Three charges in a plane, odd under reflection: from a local energy fitted at a few configurations to a proof

Particles 1, 2 and 3 move in the xy plane with masses 1, 1 and 1 and charges −1, −1 and 4, and their centre of mass is at rest. The distances of 1 and 2 from 3 are a and b, and from each other u. Throughout, ∇² stands for Σ∇ᵢ²/mᵢ and ∇f·∇g for Σ∇ᵢf·∇ᵢg/mᵢ, summed over the moving particles. E is the lowest level with orbital angular momentum 0 whose spatial wave function is odd under y → −y. In units with ħ = 1, in which the Coulomb energy of unit charges at unit distance is 1,
  H = −∇²/2 + V, with V = −4/a − 4/b + 1/u.
A large variational calculation gives E ≈ −3.12338 (computed), and the continuum for this symmetry starts at −16/9 (the symmetry rules out s orbitals). The task is to prove a lower bound without a basis set.

The configurations are |a − b| ≤ u ≤ a + b. The cosines of the triangle's angles at 1, 2 and 3 are c₁ = (a² + u² − b²)/(2au), c₂ = (b² + u² − a²)/(2bu) and c = (a² + b² − u²)/(2ab). The Cartesian coordinates x₁, y₁, x₂, y₂ are measured from 3. The lowest state is unique and has no nodes beyond those that its symmetry forces, so it is χ times a function of a, b and u that is symmetric in a and b, where χ = x₁y₂ − y₁x₂. As ∇²χ = 0, ∇²(χf) = χΔf, where Δf = ∇²f + 2∇χ·∇f/χ. Then
  |∇a|² = 2, |∇b|² = 2, |∇u|² = 2, ∇a·∇b = c, ∇a·∇u = c₁, ∇b·∇u = c₂, Δa = 6/a, Δb = 6/b, Δu = 6/u.

The local energy of φ = χ exp(−S) is
  W = Hφ/φ = V + ΔS/2 − |∇S|²/2.
For any state ψ of this form, integration by parts gives ⟨ψ|H − W|ψ⟩ = ∫|∇ψ − ψ∇φ/φ|²/2 ≥ 0, so E ≥ inf W (Barta's inequality). Here S must be finite inside the region. It may have cusps, but no kink across a surface, which would add a delta function to W. It is easy to choose the coefficients that maximize the lowest W on a sample of configurations, but that proves nothing, since the optimum tends to push W down wherever it is not sampled. So minimize W numerically to find a counterexample, a simple configuration where W is lower, add it to the sample, and optimize again. The coefficients are rounded one at a time, optimizing the rest again. Rounding can lower W a little. The final bound is a round number just below inf W, and its gap to E comes from the printed numbers. Where W can diverge, the constraint is that its leading coefficient is not negative. Limits are for ε → 0⁺.

Take S = α(a + b) + βu + γ(ln(5 + a) + ln(5 + b)) + δ ln(20 + u²), for which
  W = (3α − 4)/a + (3α − 4)/b + (3β + 1)/u + 8δ/(20 + u²) − 4δu²/(20 + u²)² + 3γ/(a(5 + a)) − γ/(5 + a)² + 3γ/(b(5 + b)) − γ/(5 + b)² − (α + γ/(5 + a))² − (α + γ/(5 + b))² − (β + 2δu/(20 + u²))² − c(α + γ/(5 + a))(α + γ/(5 + b)) − c₁(α + γ/(5 + a))(β + 2δu/(20 + u²)) − c₂(α + γ/(5 + b))(β + 2δu/(20 + u²)).
The last two terms of S were picked by scanning about 19 simple ones, with constants sized from the variational wave function. That scan already optimized S over all configurations, and proved E ≥ −3.49 with
  S = −0.48(a + b) − 0.03u + 10(ln(5 + a) + ln(5 + b)) + 2.8 ln(20 + u²).
Here the coefficients are found again from a sample, and the known optimum's gap to E sets how finely to round, and when to stop.

Begin with a sample of typical configurations, drawn at random from the variational wave function and moved to the nearest points of a coarse grid:
  a = 1.9, b = 1.7, u = 3.2 (125° apart as seen from 3): W ≈ −4.15 + 3.34α + 0.938β + 0.449γ + 0.22δ − (1.19α + 0.745β + 0.175γ + 0.158δ)² − (0.667β − 0.0000427γ + 0.141δ)² − (0.00347γ)²
  a = 1.6, b = 1.1, u = 0.7 (21° apart as seen from 3): W ≈ −4.708 + 4.602α + 4.286β + 0.6814γ + 0.3858δ − (1.712α + 0.0768β + 0.2701γ + 0.005247δ)² − (0.997β − 0.004297γ + 0.06812δ)² − (0.004767γ)²
  a = 2.2, b = 2, u = 3.2 (99° apart as seen from 3): W ≈ −3.506 + 2.864α + 0.9375β + 0.364γ + 0.2198δ − (1.357α + 0.5606β + 0.1911γ + 0.1187δ)² − (0.8281β − 0.00006297γ + 0.1753δ)² − (0.002915γ)²
  a = 1.1, b = 0.1, u = 1.2 (in line on opposite sides of 3): W ≈ −42.8 + 32.73α + 2.5β + 6.264γ + 0.3606δ − (α + β + 0.18γ + 0.1119δ)² − (0.02784γ)²
  a = 0.7, b = 0.7, u = 1 (91° apart as seen from 3): W ≈ −10.4 + 8.57α + 3β + 1.44γ + 0.372δ − (1.41α + 0.508β + 0.247γ + 0.0483δ)² − (0.862β + 0.0821δ)²

Round 1. The best coefficients for the sample are about δ = −4.6, γ = −0.61, β = 0.69 and α = 1.404, and the lowest W in it is then −2.78. That is above the computed E, so W must be lower somewhere else.
A counterexample is a = 2 + ε, b = ε, u = 2 (particle 2 at 3, in line on the same side of 3), where
  εW → 3α + 3γ/5 − 4.
With these coefficients that is −0.15, so W → −∞. Add it to the sample.

Round 2. The best coefficients for the sample are about δ = −4.5, γ = 0.76, β = 0.68 and α = 1.182, and the lowest W in it is then −2.80. That is above the computed E, so W must be lower somewhere else.
A counterexample is a = 4, b = 2, u = 2 (in line on the same side of 3), where
  W ≈ −2.5 + 2.25α + 1.5β + 0.2649γ + 0.3056δ − (1.732α + 0.2199γ)² − (β − 0.01587γ + 0.1667δ)².
With these coefficients that is −4.90. Add it to the sample.

Round 3. The best coefficients for the sample are about δ = 0.073, γ = 6.8, β = 0.17 and α = 0.085, and the lowest W in it is then −2.94. That is above the computed E, so W must be lower somewhere else.
A counterexample is a = 2.5, b = 0.5, u = 2 (in line on the same side of 3), where
  W ≈ −9.1 + 7.2α + 1.5β + 1.2γ + 0.306δ − (1.73α + 0.273γ)² − (β − 0.0242γ + 0.167δ)².
With these coefficients that is −4.06. Add it to the sample.

Round 4. The best coefficients for the sample are about δ = 0.62, γ = 17, β = 0.16 and α = −1.52, and the lowest W in it is then −3.27.
A counterexample is a = 1/ε + 1, b = 1, u = 1/ε + 2 (particle 1 far away, in line on opposite sides of 3), where
  W tends to about −4 + 3α + 0.4722γ − (α + β + 0.08333γ)² − (0.1443γ)².
With these coefficients that is −6.56. Add it to the sample.

Round 5. The best coefficients for the sample are about δ = 3.3, γ = 11.4, β = −0.19 and α = −0.66, and the lowest W in it is then −3.34.
A counterexample is a = 1.5, b = 0.5, u = 1 (in line on the same side of 3), where
  W ≈ −9.667 + 8α + 3β + 1.342γ + 0.3719δ − (1.732α + 0.2907γ)² − (β − 0.01399γ + 0.09524δ)².
With these coefficients that is −3.71. Add it to the sample.

Round 6. The best coefficients for the sample are about δ = 1.9, γ = 11, β = 0.11 and α = −0.61, and the lowest W in it is then −3.36.
A counterexample is a = 2, b = 1, u = 2 (76° apart as seen from 3), where
  W = −9α²/4 − 9αβ/8 − 39αγ/56 − 3αδ/16 − β² − βγ/6 − βδ/3 − 191γ²/3528 − γδ/36 − δ²/36 + 9α/2 + 3β/2 + 1175γ/1764 + 11δ/36 − 11/2.
With these coefficients that is −3.56. Add it to the sample.

Round 7. The best coefficients for the sample are about δ = 3, γ = 9.3, β = −0.026 and α = −0.41, and the lowest W in it is then −3.42.
A counterexample is a = 3.7, b = 0.7, u = 4 (111° apart as seen from 3), where
  W ≈ −6.55 + 5.1α + 0.75β + 0.801γ + 0.173δ − (1.28α + 0.579β + 0.186γ + 0.129δ)² − (0.815β − 0.00902γ + 0.181δ)² − (0.0455γ)².
With these coefficients that is −3.55. Add it to the sample.

Round 8. The best coefficients for the sample are about δ = 2.8, γ = 9.1, β = −0.02 and α = −0.34, and the lowest W in it is then −3.45.
No configuration is much lower now. With S = −0.34(a + b) − 0.02u + 9.1(ln(5 + a) + ln(5 + b)) + 2.8 ln(20 + u²), the inequality W ≥ −3.5, with its denominators cleared, was verified rigorously for all configurations by Bernstein subdivision. That proves E ≥ −3.5, which leaves a gap of 0.38 to the computed E. This bound is worse than the −3.49 that the scan had already proved. Without rounding, the lowest W in the sample could reach −3.44 (computed). So no coefficients can give more than about that, and the rest of the gap needs more terms.